Temple and Schur bounds for Fe₃ as a sulfide-bridged linear trimer

Sites 1, 3 are Fe²⁺ (s = 2); site 2 is Fe³⁺ (s = 5/2). H = Σ J Sᵢ·Sⱼ over 3 bonds (model values, cm⁻¹):
J = 120 on 1–2
J = 100 on 2–3
J = 50 on 1–3
Bound E(S), the lowest energy of total spin S, and find the ground state's spin.

Bounds are rounded outwards (lower ones down, upper ones up), and the squared elements w and the terms of Schur's sum are rounded up. Errors and differences come from the printed numbers.

With S(…) summing spins, H is H₀ = 50 S₁·S₃ + 100 S(1,3)·S₂ plus V = 20 S₁·S₂. If S(1,3) has spin a, H₀ has Kambe's levels ε = −25 a(a+1) + 50 S(S+1) − 737.5. Also 20 S₁·S₂ ≥ −20×2×(5/2 + 1) = −140.

By Weyl, a sector's nth level is at least its nth ε − 140; ρ is this bound for n = 2. Its first Kambe state has ⟨H⟩ = η ≥ E, where each bond of V adds J × projection factors × the dot product of the groups it joins. V's squared elements w to other states follow from 6j symbols, and only nonzero ones are listed. Temple gives E ≥ η − Σw/(ρ − η) if η < ρ. The Schur complement gives E ≥ L if L < ρ and Σ w/(ε − 140 − L) ≤ η − L.

S = 3/2, 4 multiplets: a = 4 at ε = −1050, 3 at −850, 2 at −700, 1 at −600.
  η = −1050 + 20×(1/2)×(−25/2) = −1175, and ρ = −990.
  To a = 3 at −850: w = 20²×135/112 < 482.2
  Temple: E ≥ −1175 − 482.2/185 ≥ −1177.61.
  Schur: L = −1177.58 works, as 482.2/187.58 ≤ 2.571 ≤ 2.58.

S = 1/2, 2 multiplets: a = 3 at ε = −1000, 2 at −850.
  η = −1000 + 20×(1/2)×(−10) = −1100, and ρ = −990.
  To a = 2 at −850: w = 20²×1 = 400
  Temple: E ≥ −1100 − 400/110 ≥ −1103.64.
  Schur: L = −1103.53 works, as 400/113.53 ≤ 3.524 ≤ 3.53.

Diagonalization certifies −1177.02139 ≤ E(3/2) ≤ −1177.02138. Errors from that upper end, relative to η − E ≈ −1175 + 1177.02138 = 2.02138, with Schur and Ritz keeping the lowest Kambe states exactly:
  Weyl: ≥ −1190 (642%)
  Temple: ≥ −1177.61 (29%)
  1 state: ≥ −1177.58 (28%), ≤ −1175 (100%)
  2 states: ≥ −1177.0285 (0.35%), ≤ −1176.992 (1.5%)
  3 states: ≥ −1177.02146 (<0.01%), ≤ −1177.02109 (0.014%)
Second-order perturbation theory, −1175 − 482.2/200 ≈ −1177.41, is too low by 19% of η − E.

For other spins Weyl gives E(5/2) ≥ −940 from a = 4, E(7/2) ≥ −590 from a = 4, E(9/2) ≥ −140 from a = 4, and no less for the rest. So S = 3/2 is lowest, by between −1103.53 + 1177.02138 = 73.49138 and −1100 + 1177.02139 = 77.02139 cm⁻¹.